Contact forces on a line: energy bounds for AABBC with masses 3 : 2 : 1

Particles on a continuous line, at zero total momentum, have H = Σpᵢ²/2mᵢ − Σgᵢⱼ δ(xᵢ − xⱼ), with ħ = 1, masses m_A = 3, m_B = 2 and m_C = 1, and couplings g_AA = 1, g_AB = 3, g_AC = 0, g_BB = 3 and g_BC = 1. Like particles are bosons. Bound the bottom E of the spectrum of AABBC, and test its stability.

Bounds given as decimals are rounded outwards (lower ones down, upper ones up), and decimal values of ε down. Percentages come from the printed numbers.

Pairs. If the kinetic energy is shared out as Σaᵢⱼpᵢⱼ², with pᵢⱼ conjugate to xᵢ − xⱼ, each attractive pair contributes at least −g²/4a. With μ the reduced mass, the naive a = 1/(8μ) drops the pairs' overall motion, and Hall and Post's a = (mᵢ + mⱼ)/(2μΣm) does not. Their optimized version also mixes spectators' momenta into each pᵢⱼ (particles are numbered alphabetically). Percentages are gaps to the best upper bound, relative to its size.
The attractive pairs AA, AB, BB and BC get a = (1/12, 5/48, 1/8, 3/16) and E ≥ −3 + 4 × (−108/5) − 18 + 2 × (−4/3) = −1651/15 (147%), or a = (2/11, 25/132, 2/11, 9/44) and E ≥ −11/8 + 4 × (−297/25) − 99/8 + 2 × (−11/9) ≥ −63.72 (43%). With p₁₂ = (p₁ − p₂)/2, p₁₃ = (p₁ − p₃)/2 − (1/42)p₂ + (1/42)(p₄ + p₅), p₃₄ = (p₃ − p₄)/2 and p₃₅ = (p₃ − p₅)/2 + (69/149)(p₁ + p₂ + p₄), the shares can be a = (0.081488, 0.22946, 0.24736, 0.29104), rounded down, and E ≥ −53.11 (19%).

Orderings. Cut space into the orderings of the particles, and split each contact's g into shares y and y′ for the two orderings that meet there. In one ordering, give the particles numbers u that step up by y from left to right. Completing the squares |∂ᵢΨ + 2mᵢuᵢΨ|², with Σmu shifted to 0, absorbs those shares and leaves the energy ε = −2[Σmu² − (Σmu)²/Σm], so E ≥ min ε. One choice is y = g/2. Another is Barta's, 2mᵢuᵢ = −∂ᵢ ln ψ for ψ = exp(−Σκᵢⱼ|xᵢ − xⱼ|) with κ = μg, and then ε is ψ's local energy. Mirror images are counted together.
Here κ = 3/2 (AA), 18/5 (AB), 0 (AC), 3 (BB) and 2/3 (BC).
ordering | ε for y = g/2 | 2mu from ψ | its ε
AABBC | −49 | −87/10, −57/10, 53/15, 143/15, 4/3 | −44.77
AABCB | −334/11 | −87/10, −57/10, 53/15, 0, 163/15 | −50.68
AACBB | −179/11 | −87/10, −57/10, −4/3, 73/15, 163/15 | −1957/36
ABABC | −782/11 | −87/10, −11/3, 3/2, 143/15, 4/3 | −39.97
ABACB | −42 | −87/10, −11/3, 3/2, 0, 163/15 | −45.88
ABBAC | −819/11 | −87/10, −11/3, 7/3, 87/10, 4/3 | −30.85
ABBCA | −515/11 | −87/10, −11/3, 7/3, 4/3, 87/10 | −30.85
ABCAB | −342/11 | −87/10, −11/3, 0, 3/2, 163/15 | −45.88
ABCBA | −50 | −87/10, −11/3, 0, 11/3, 87/10 | −31.96
ACABB | −333/11 | −87/10, −4/3, −57/10, 73/15, 163/15 | −1957/36
ACBAB | −422/11 | −87/10, −4/3, −7/3, 3/2, 163/15 | −44.77
BAABC | −379/11 | −163/15, −3/2, 3/2, 143/15, 4/3 | −53.89
BAACB | −163/11 | −163/15, −3/2, 3/2, 0, 163/15 | −59.80
BABAC | −702/11 | −163/15, −3/2, 7/3, 87/10, 4/3 | −44.77
BACAB | −18 | −163/15, −3/2, 0, 3/2, 163/15 | −59.80
BBAAC | −419/11 | −163/15, −73/15, 57/10, 87/10, 4/3 | −1957/36
Halving is limited by ABBAC, where u = (0, 3/2, 3, 9/2, 9/2) and E ≥ −2[207/2 − 27²/11] = −819/11 (67%). Barta's choice is limited by BAACB, and gives E ≥ −59.80 (34%).

Best shares. Maximizing min ε, with y + y′ ≥ g at each contact, is a convex problem, whose solution is rounded here. The last column compares its multipliers with the orderings' probabilities in the best one-term trial state, each rounded so that they add up to 1.
ordering | y | ε | probability
AABBC | 0.5, 1.803, 1.5, −1.4 | −44.90 | 0.125 / 0.125
AABCB | 0.5, 1.777, −0.77, 2.4 | −44.86 | 0.023 / 0.020
AACBB | 0.5, 0.059, 1.77, 1.5 | −44.90 | 0.017 / 0.015
ABABC | 0.928, 1.197, 1.935, −1.406 | −44.89 | 0.135 / 0.144
ABACB | 0.876, 1.223, −0.357, 2.406 | −44.92 | 0.025 / 0.023
ABBAC | 1.028, 1.5, 1.065, −0.848 | −44.90 | 0.125 / 0.144
ABBCA | 1.046, 1.5, 0.2, 0.848 | −44.89 | 0.021 / 0.024
ABCAB | 0.965, 0.849, 0.357, 1.98 | −44.89 | 0.020 / 0.020
ABCBA | 1.02, 0.8, 0.8, 1.02 | −44.87 | 0.009 / 0.010
ACABB | 0.625, −0.059, 1.792, 1.5 | −44.90 | 0.023 / 0.020
ACBAB | 0.77, 0.151, 1.208, 1.954 | −44.89 | 0.024 / 0.023
BAABC | 2.072, 0.5, 2.042, −1.378 | −44.87 | 0.145 / 0.140
BAACB | 2.124, 0.5, −0.305, 2.378 | −44.89 | 0.026 / 0.022
BABAC | 1.972, 1.165, 0.958, −0.77 | −44.91 | 0.139 / 0.140
BACAB | 2.035, 0.305, 0.305, 2.035 | −44.93 | 0.011 / 0.009
BBAAC | 1.5, 1.835, 0.5, −0.625 | −44.88 | 0.132 / 0.121
So E ≥ −44.93, and with six decimals in y, E ≥ −44.89 (0.61%, 0.1 s).

Upper bounds. The state exp(−Σ c × gap between neighbours) is continuous if each rate c depends only on the two groups that the gap separates, and an ordering then has weight Π1/c, as does its mirror image.
Barta's ψ has c = 87/10 (A|ABBC), 163/15 (B|AABC), 4/3 (C|AABB), 72/5 (AA|BBC), 371/30 (AB|ABC), 301/30 (AC|ABB), 236/15 (BB|AAC) and 163/15 (BC|AAB), and the weighted mean of its unrounded ε gives E ≤ −44.04. Rates (9.7, 10, 1.6, 15, 13, 11, 15, 11) give −44.44, and a sum of six such terms gives −44.62 (12 s).

Result. The same method bounds the fragments, whose energies are the break-up thresholds. For the whole cluster, −44.89 ≤ E ≤ −44.62. The thresholds obey E(AABB) ≥ −43.31, E(ABBC) ≥ −21.88, E(ABB) + E(AC) ≥ −20.40 and E(AABC) ≥ −15.03, and the rest are no lower than the last, so AABBC is stable by at least 1.3.